A moment bootstrap for the Hubbard model on a chain with four-rings and four sites per cell at n = 1/2

Spin-½ electrons move on an infinite one-dimensional lattice with sites A, B, C and D in each cell. Each cell's bonds, with the far end's cell offset in brackets, are of two types:
  α: A–C, B–C, A–C(1), B–C(1)
  β: A–D, B–D
Coordination numbers are 3 for A and B, 4 for C, and 2 for D.

  H = −Σ_bonds t T_ij + Σ_sites U d_i,

with T_ij = Σ_σ (c†_iσ c_jσ + h.c.), n_i = n_i↑ + n_i↓ and d_i = n_i↑ n_i↓. Here t = 1 and U = 16. There are n = 1/2 electrons per site, or 2 per cell, and e is the ground-state energy per site. Which families of operators raise the lower bound on e most?

Bounds on e are rounded outwards (lower ones down, upper ones up), and a tiny safety margin can shift even round values. Gaps and percentages come from the rounded bounds.

For any operators O_a, the matrix ⟨O_a† O_b⟩ is positive semidefinite. The expectation values (moments) of a ground state averaged over the symmetries of H obey this. So the least energy of all symmetric moments that do, and that have the given density, is a lower bound, which a sum of squares certifies. Sites are named by position, so B1 is site B of cell 1. The equations of motion
  [c↑(A0), H] = 16 n↓(A0) c↑(A0) − [c↑(C0) + c↑(D0) + c↑(C1)],
  [c↑(C1), H] = −[c↑(A0) + c↑(B0) + c↑(A1) + c↑(B1)] + 16 n↓(C1) c↑(C1),
  [c↑(D0), H] = −[c↑(A0) + c↑(B0)] + 16 n↓(D0) c↑(D0)
suggest which O to try.

Positive density matrices on single bonds, kept throughout, give e ≥ −1.50001. At that optimum the amplitudes g = ⟨c†_i↑ c_j↑⟩ around site C have Σg² = 4 × 0.250² ≈ 0.250, above Pauli's limit ⟨n↑⟩(1 − ⟨n↑⟩) = 0.250 × 0.750 ≈ 0.188. Operators are taken from windows: those of radius 0 to 2, counted in bonds, around the sites A0 C0 hold 2, 7 and 11 sites. Taking as O every c_i and c†_i in the largest window gives −1.19372. That optimum has Σg² = 4 × 0.189² ≈ 0.143. The site is empty, spin up, spin down or doubly occupied with probabilities 0.400, 0.300, 0.300 and 0, for which Cauchy–Schwarz allows 0.300(√0.400 + √0)² ≈ 0.120, so no state has these moments. Adding b_iσ = (2n_i,−σ − 1)c_iσ gives −0.95428. With windows of radius 0, 1 and 2 this bound is −1.50001, −0.97137 and −0.95428.

Upper bounds come from trial states. Uncorrelated sites, filled at random so as to minimize just the on-site terms, have energy 0. A Hartree–Fock state (local spins up to 0.28, hardly any net spin) gives e ≤ −0.66404. Matrix-product states of bond dimension 16, 40 and 100 give e ≤ −0.90218, −0.90370 and −0.90372. A gap is the distance from a lower bound to −0.90372, relative to the energy 0.90372 gained over the uncorrelated sites.

Each round now tries every remaining family and keeps the best. One-site operators fill the window of radius 2, and the others that of radius 1, which has 8 bonds. Here a pair i, j is a bond; a triple i, j, k is any three connected sites; l is two bonds from i; ñ_i = n_i − 1; S is the spin. Adjoints and all spin components are included. The 4-site ρ is the density matrix of the sites A0 B0 C0 D0. A ground state also has ⟨[H, O]⟩ = 0, which is tried for number-conserving O of low degree whose equation needs no new moments. Trials above a size limit were skipped. Each entry is the rise of the rounded lower bound, in percent of the distance 0.05056 from −0.95428 to the upper bound, and 0 stands for anything under 0.05.
family | new moments at first | round 1 | round 2 | round 3 | round 4 | round 5
{n_i, n_i², S_i, c†_i c_j} | 159 | 0.3 | 7.0 | 0.3 | 0.2 | kept
{c_i c_i, c_i c_j} | 57 | 0 | 5.9 | 0.2 | 0.2 | 0.2
ñ_i c_j | 122 | 1.1 | 21.4 | not tried | not tried | not tried
S_i c_j | 141 | 19.0 | 27.7 | kept | kept | kept
c†_i c_j c_j | 121 | 2.9 | 7.0 | not tried | not tried | not tried
S_i S_j | 27 | 0 | 0 | 0 | 0 | 0
S_i b_j | 141 | 16.0 | not tried | not tried | not tried | not tried
c†_i c_j c_k | 1066 | 27.9 | kept | kept | kept | kept
ñ_i ñ_j c_k | 782 | 0 | not tried | not tried | not tried | not tried
S_i c_l | 195 | 22.2 | not tried | not tried | not tried | not tried
4-site ρ | 491 | 9.0 | 18.5 | not tried | not tried | not tried
⟨[H, O]⟩ = 0 | 0 | 0.3 | 2.6 | 1.3 | kept | kept
Once c†_i c_j c_k is in, the gain from ñ_i c_j grows from 1.1% to 21.4%. Once c†_i c_j c_k is in, the gain from 4-site ρ grows from 9.0% to 18.5%. Most of what {n_i, n_i², S_i, c†_i c_j} offered in round 2 is also supplied by S_i c_j. Most of what {c_i c_i, c_i c_j} offered in round 2 is also supplied by S_i c_j.

In the ladder each row adds to those above it. The last columns are some uncertified means at one optimum. Sums and limits use their unrounded values.
added | moments | largest matrix | seconds for this solve alone | lower bound | gap | d_i on A and B | T_ij on α | T_ij on β | S_i·S_j on α | S_i·S_j on β | Σg² | its Cauchy–Schwarz limit
bonds only | 26 | 4 | <0.1 | −1.50001 | 66% | 0.000 | 1.000 | 1.000 | 0.000 | 0.000 | 0.250 | 0.125
c_i | 40 | 11 | <0.1 | −1.19372 | 32% | 0.000 | 0.755 | 0.877 | −0.036 | −0.001 | 0.143 | 0.120
b_i | 74 | 22 | <0.1 | −0.95428 | 5.6% | 0.003 | 0.615 | 0.781 | −0.157 | −0.100 | 0.094 | 0.148
c†_i c_j c_k | 1140 | 106 | 6 | −0.94016 | 4.0% | 0.003 | 0.611 | 0.759 | −0.070 | −0.088 | 0.093 | 0.147
S_i c_j | 1458 | 122 | 7 | −0.92613 | 2.5% | 0.003 | 0.600 | 0.767 | −0.051 | −0.087 | 0.090 | 0.150
⟨[H, O]⟩ = 0 | 1458 | 122 | 9 | −0.92547 | 2.4% | 0.004 | 0.600 | 0.769 | −0.052 | −0.087 | 0.090 | 0.150
{n_i, n_i², S_i, c†_i c_j} | 1540 | 122 | 10 | −0.92535 | 2.4% | 0.004 | 0.600 | 0.769 | −0.052 | −0.087 | 0.090 | 0.150
{c_i c_i, c_i c_j} | 1561 | 122 | 7 | −0.92526 | 2.4% | 0.004 | 0.600 | 0.769 | −0.052 | −0.087 | 0.090 | 0.150

From the bound −0.92526 after round 5, leaving out c_i costs 0.07782; b_i costs 0.06845; c†_i c_j c_k costs 0.01577; S_i c_j costs 0.00850; ⟨[H, O]⟩ = 0 costs 0.00064; {n_i, n_i², S_i, c†_i c_j} costs 0.00012; {c_i c_i, c_i c_j} costs 0.00009.

The gap 0.02154 of the best bound splits among the terms of H by the difference of their uncertified means:
term | coefficient per site | mean in the bound | in the best trial state | part of the gap
d_i on A and B | 8 | 0.0037 | 0.0038 | 0.0008
d_i on C | 4 | 0.0050 | 0.0053 | 0.0012
d_i on D | 4 | 0.0025 | 0.0031 | 0.0024
T_ij on α bonds | −1 | 0.6002 | 0.5804 | 0.0198
T_ij on β bonds | −0.5 | 0.7687 | 0.7742 | −0.0028
These approximate parts add up to 0.0214.

Result: −0.92526 ≤ e ≤ −0.90372, a gap of 2.4%. The best mean-field energy found, −0.66404, is too high by 0.23968 to 0.26122.